Weighted clusters for the spin-1 Heisenberg model with single-ion anisotropy on a partly diamond-decorated hyperhoneycomb lattice, J = (1, 1, 1), Δ = 1, D = 0.5

Spins 1 sit on the infinite hyperhoneycomb lattice with each bond of one kind replaced by a bonded pair of sites, each joined to both its ends. Its 3D cell has eight sites (A1 to A4, B1 to B4), and A2(0,1,0) is A2 shifted by (0,1,0) cells. Each cell's 14 bonds form three symmetry classes:
class 1, J₁ = 1: A1–B3, A1–B4, A2–B1, A2–B2, A3–B1, A3–B2, A4–B3, A4–B4 (making squares)
class 2, J₂ = 1: B1–B2, B3–B4 (making dimers)
class 3, J₃ = 1: A1–A2, A1–A2(0,1,0), A3–A4(0,0,−1), A3–A4(1,0,−1) (original bonds, making chains)
H = Σ J (SˣᵢSˣⱼ + SʸᵢSʸⱼ + Δ SᶻᵢSᶻⱼ) + D Σ (Sᶻᵢ)² counts each bond once, with Δ = 1, D = 0.5 and ħ = 1. Bound the ground-state energy per site, e.

Bounds are rounded outwards (lower ones down, upper ones up). Gaps and percentages come from the printed numbers.

Let t₁, t₂, t₃ be the means of ⟨SˣSˣ + SʸSʸ⟩ over each class, z₁, z₂, z₃ those of ⟨SᶻSᶻ⟩ over each class and q(A), q(B) those of ⟨(Sᶻ)²⟩ over each letter's sites. Then e = t₁ + 0.25 t₂ + 0.5 t₃ + z₁ + 0.25 z₂ + 0.5 z₃ + 0.25 q(A) + 0.25 q(B). One bond splits by its total Sᶻ, with levels −2, 1, −1, −1, 1, 1. (Sᶻ)² is 0 or 1. Term by term, e ≥ −(7/4) × 2 = −3.5000.

Any state bounds e from above. These repeat a unit along the given cell vectors, perhaps with commuting or disjoint gates on top, so that interval arithmetic can evaluate them on the infinite lattice.
optimized unit | repeated by | e ≤
eight unentangled spins | (1,0,0) (0,1,0) (0,0,1) | −1.0191
one 8-site cluster | (1,0,0) (0,1,0) (0,0,1) | −1.2330
two 8-site clusters joined by four 3-site gates | (1,0,0) (0,2,0) (0,1,−1) | −1.2695

For Anderson's cluster bound, spread one cell's total couplings, 8 for t₁, 2 for t₂, 4 for t₃, 8 for z₁, 2 for z₂, 4 for z₃, 2 for q(A) and 2 for q(B), over the matching terms in a cluster, to make an operator W. Averaged over its symmetry copies, ⟨W⟩ = 8e in the ground state, so e ≥ λ/8 for its lowest eigenvalue λ. The weights can be tuned, and other terms added with weights that cancel over equivalent places, since neither changes that average. These are five of 14 clusters tried with tuned weights, each the best trade-off of bound and simplicity in its size range, except IV, picked as a weaker contrast:
I, A1 with its four neighbours: A1, B3, B4, A2, A2(0,1,0)
II, A1 with its four neighbours and one further site: A1, B3, B4, A4, A2, A2(0,1,0)
III, a class-3 bond with five of its six neighbours: A1, A2, B1, B2, B3, B4, A1(0,−1,0)
IV, A1 with its four neighbours and two further sites: A1, B3, B4, A2, A2(0,1,0), A1(0,1,0), A1(0,−1,0)
V, a class-2 bond with its two neighbours and four further sites: B1, B2, A2, A3, A1, A1(0,−1,0), A4(0,0,−1), A4(1,0,−1)

The table has certified lower bounds on e, with the number of free weights in brackets. The gap is from a row's best bound to the best trial state's energy, relative to 1.6028, that state's depth below the infinite-temperature energy 1/3.
cluster | sites | bonds by class | equal weights | tuned weights | added pair terms | added three-site terms | gap | seconds
I | 5 | 2+1+2 | −1.4521 | −1.4168 (1) | none free | none free | 9.2% | 0.6
II | 6 | 4+1+2 | −1.4582 | −1.3902 (4) | −1.3902 (5) | −1.3901 (12) | 7.5% | 1
III | 7 | 4+2+2 | −1.4405 | −1.3943 (9) | −1.3805 (18) | −1.3796 (72) | 6.9% | 4
IV | 7 | 2+1+4 | −1.5865 | −1.4136 (4) | −1.3934 (8) | −1.3930 (22) | 7.7% | 2
V | 8 | 4+1+4 | −1.3892 | −1.3646 (1) | none free | not run | 5.9% | 1
On V, tuned weights close 21% of the gap from −1.3892 and added pair terms none. The 6 sites of II beat the 7 of IV by 0.0029.

Number the sites of V from 1 to 8. Each row's terms share its weight evenly.
for | terms | equal weight | mean in a ground state of that W | tuned weight
t₁ | 1–3, 1–4, 2–3, 2–4 | 8 | −1.062 | 8
t₂ | 1–2 | 2 | 0.843 | 2
t₃ | 3–5, 3–6, 4–7, 4–8 | 4 | −1.004 | 4
z₁ | 1–3, 1–4, 2–3, 2–4 | 8 | −0.220 | 8
z₂ | 1–2 | 2 | 0.093 | 2
z₃ | 3–5, 3–6, 4–7, 4–8 | 4 | −0.107 | 4
q(A) | 3, 4 | 2/3 | 0.550 | 2.7
q(A) | 5, 6, 7, 8 | 4/3 | 0.357 | −0.7
q(B) | 1, 2 | 2 | 0.437 | 2
Equal weights let q(A) be 0.357 on site 5 but 0.550 on the equivalent site 3. Tuning gives these two terms the weights −0.18 and 1.4, and both means become 0.509 in a mixture of the tuned W's lowest states. For total Sᶻ = 0, 1, 2, 3, 4, W's lowest levels are −10.9163, −10.8857, −10.7875, −10.5920, −10.1977, and no other sector goes below the least of them. With these rounded weights, interval Cholesky factorization proves W ≥ −10.9163, so e ≥ −1.3646.

So −1.3646 ≤ e ≤ −1.2695, which is 0.2504 to 0.3455 below the unentangled state's −1.0191.
uncertified mean | optimum of cluster V | best trial state | difference × coefficient in e
t₁ | −1.0676 | −1.0576 | 0.0100
t₂ | 0.8518 | 0.8488 | −0.0008
t₃ | −1.0181 | −0.8973 | 0.0604
z₁ | −0.1920 | −0.1827 | 0.0093
z₂ | 0.0740 | 0.0841 | 0.0025
z₃ | −0.1182 | −0.0997 | 0.0093
q(A) | 0.5095 | 0.5168 | 0.0018
q(B) | 0.4173 | 0.4274 | 0.0025
The last column adds up to 0.0950, which differs from cluster V's gap of 0.0951 owing to rounding.

Retuning cluster II, without added terms, at other values of D gives these bounds, beside some of its uncertified means:
D | e ≥ | q(A) | q(B)
−0.1 | −1.7225 | 0.72 | 0.74
0.1 | −1.5899 | 0.60 | 0.57
0.3 | −1.4844 | 0.52 | 0.45
0.7 | −1.3022 | 0.49 | 0.36
0.9 | −1.2201 | 0.47 | 0.33
1.3 | −1.0716 | 0.43 | 0.26
Used as a trial state at another D, the original ground state has energy e + (0.5 q(A) + 0.5 q(B))(D − 0.5), which can't be below that row's bound. Since e ≤ −1.2695, D = 1.3 gives 0.5 q(A) + 0.5 q(B) ≥ (−1.0716 + 1.2695)/0.8 ≥ 0.247 and D = −0.1 gives 0.5 q(A) + 0.5 q(B) ≤ (−1.7225 + 1.2695)/(−0.6) ≤ 0.755.